A one-dimensional mixture of three Bose gases and one Fermi gas with contact repulsion

Spinless particles fill an infinite line, with ħ = 1, total density 1 and pair potentials λc δ(x − x′). We bound the ground-state energy per particle, E, at λ = 0.05, 0.1, 0.5 and 2.

Species | Density | Mass | c with A | c with B | c with C | c with D
A (boson) | 0.5 | 1 | 3 | 1 | 3 | 1
B (boson) | 0.1 | 1 | 1 | 8 | 3 | 0
C (boson) | 0.1 | 1 | 3 | 3 | 4 | 4
D (fermion) | 0.3 | 2 | 1 | 0 | 4 | –

Bounds on E and e(γ) are rounded outwards (lower ones down, upper ones up). Gaps come from the printed numbers.

A Lieb–Liniger gas of density n, inverse mass μ and coupling g has the energy density μn³e(γ)/2, with γ = g/(μn). Here e rises from γ at weak coupling to π²/3, and is enclosed from its integral equation, at the unrounded γ. The lowest state of any symmetry is bosonic, so this is a lower bound for any set of species that share μ and g. Split H into such pieces, where the μ's of those that hold a species add to at most its 1/mass, and the g's of those that hold a pair to at most its λc. The pieces' energies add to a lower bound. Like fermions never meet, so their coupling counts as ∞.

λ | Piece | n | μ | g | γ | e(γ) ≥ | Energy
0.05 | ABC | 0.7 | 0.45 | 0.05 | 0.159 | 0.1335 | 0.01030
0.05 | ACD | 0.9 | 0.062 | 0.05 | 0.896 | 0.5871 | 0.01327
0.05 | AC | 0.6 | 0.477 | 0.05 | 0.175 | 0.1456 | 0.00750
0.05 | CD | 0.4 | 0.011 | 0.05 | 11.4 | 2.398 | 0.00084
0.05 | B | 0.1 | 0.55 | 0.35 | 6.36 | 1.966 | 0.00054
0.05 | D | 0.3 | 0.427 | ∞ | ∞ | 3.289 | 0.01896
So E ≥ 0.0514. Unused coupling: BC 0.1, CD 0.1.
0.1 | ABC | 0.7 | 0.45 | 0.1 | 0.317 | 0.2480 | 0.01914
0.1 | ACD | 0.9 | 0.12 | 0.1 | 0.926 | 0.6023 | 0.02634
0.1 | AC | 0.6 | 0.407 | 0.0995 | 0.407 | 0.3077 | 0.01353
0.1 | CD | 0.4 | 0.023 | 0.1005 | 10.9 | 2.372 | 0.00175
0.1 | A | 0.5 | 0.023 | 0.0005 | 0.0435 | 0.03975 | 0.00006
0.1 | B | 0.1 | 0.55 | 0.7 | 12.7 | 2.472 | 0.00068
0.1 | D | 0.3 | 0.357 | ∞ | ∞ | 3.289 | 0.01585
So E ≥ 0.0773. Unused coupling: AC 0.0005, BC 0.2, CD 0.1995.
0.5 | ABC | 0.7 | 0.35 | 0.5 | 2.04 | 1.064 | 0.0639
0.5 | ACD | 0.9 | 0.34 | 0.5 | 1.63 | 0.9156 | 0.1135
0.5 | AC | 0.6 | 0.274 | 0.47 | 2.86 | 1.314 | 0.0389
0.5 | CD | 0.4 | 0.036 | 0.53 | 36.8 | 2.960 | 0.0034
0.5 | A | 0.5 | 0.036 | 0.03 | 1.67 | 0.9283 | 0.0021
0.5 | B | 0.1 | 0.65 | 3.5 | 53.8 | 3.058 | 0.0010
0.5 | D | 0.3 | 0.124 | ∞ | ∞ | 3.289 | 0.0055
So E ≥ 0.228. Unused coupling: AC 0.03, BC 1, CD 0.97.
2 | ABC | 0.7 | 0.33 | 2 | 8.66 | 2.206 | 0.1248
2 | ACD | 0.9 | 0.5 | 2 | 4.44 | 1.671 | 0.3045
2 | AC | 0.6 | 0.166 | 2 | 20.1 | 2.726 | 0.0489
2 | B | 0.1 | 0.67 | 14 | 209 | 3.227 | 0.0011
2 | C | 0.1 | 0.004 | 2 | 5000 | 3.287 | 7×10⁻⁶
So E ≥ 0.479. Unused coupling: BC 4, CD 6.

From above, a group of species shares one Lieb–Liniger wavefunction, with μ averaged over its particles and g over its pairs. Groups that overlap are independent, and add the mean field λc n n′ for each two of their species. Separate domains divide the line; n is then the density inside one, and its energy is weighted by its share.

λ | Group | Domain (share) | n | μ | g | γ | e(γ) ≤ | Energy
0.05 | AC | 1 (1) | 0.6 | 1 | 109/720 | 0.252 | 0.2027 | 0.02189
0.05 | B | 1 (1) | 0.1 | 1 | 0.4 | 4.00 | 1.585 | 0.00079
0.05 | D | 1 (1) | 0.3 | 0.5 | ∞ | ∞ | 3.290 | 0.02221
Mean field adds 0.01750, so E ≤ 0.0624.
0.1 | A | 1 (0.89) | 50/89 | 1 | 0.3 | 0.534 | 0.3867 | 0.03051
0.1 | B | 1 (0.89) | 10/89 | 1 | 0.8 | 7.12 | 2.056 | 0.00130
0.1 | D | 1 (0.89) | 30/89 | 0.5 | ∞ | ∞ | 3.290 | 0.02804
0.1 | C | 2 (0.11) | 10/11 | 1 | 0.4 | 0.440 | 0.3286 | 0.01358
Mean field adds 0.02247, so E ≤ 0.0959.
0.5 | A | 1 (0.87) | 50/87 | 1 | 1.5 | 2.61 | 1.245 | 0.1028
0.5 | B | 1 (0.87) | 10/87 | 1 | 4 | 34.8 | 2.944 | 0.0019
0.5 | D | 1 (0.87) | 10/29 | 0.5 | ∞ | ∞ | 3.290 | 0.0293
0.5 | C | 2 (0.13) | 10/13 | 1 | 2 | 2.60 | 1.242 | 0.0367
Mean field adds 0.1149, so E ≤ 0.286.
2 | AC | 1 (0.66) | 10/11 | 1 | 109/18 | 6.66 | 2.003 | 0.4966
2 | B | 2 (0.34) | 5/17 | 1 | 16 | 54.4 | 3.062 | 0.0132
2 | D | 2 (0.34) | 15/17 | 0.5 | ∞ | ∞ | 3.290 | 0.1921
So E ≤ 0.702.

Method | λ = 0.05 | λ = 0.1 | λ = 0.5 | λ = 2
E ≥, pieces of one species (0.04 s per λ) | 0.0382 | 0.0506 | 0.109 | 0.177
E ≥, pieces of up to two species (0.08 s) | 0.0464 | 0.0676 | 0.191 | 0.371
E ≥, pieces of up to three species (0.1 s) | 0.0514 | 0.0773 | 0.228 | 0.479
E ≥, pieces of up to four species (0.1 s) | 0.0514 | 0.0773 | 0.228 | 0.479
E ≤, all independent | 0.0633 | 0.1007 | 0.360 | 1.178
E ≤, one group | 1.3982 | 1.3982 | 1.399 | 1.399
E ≤, all apart | 0.1589 | 0.2318 | 0.553 | 0.960
E ≤, best grouping | 0.0624 | 0.0959 | 0.286 | 0.702
best gap/upper bound | 18% | 19% | 20% | 32%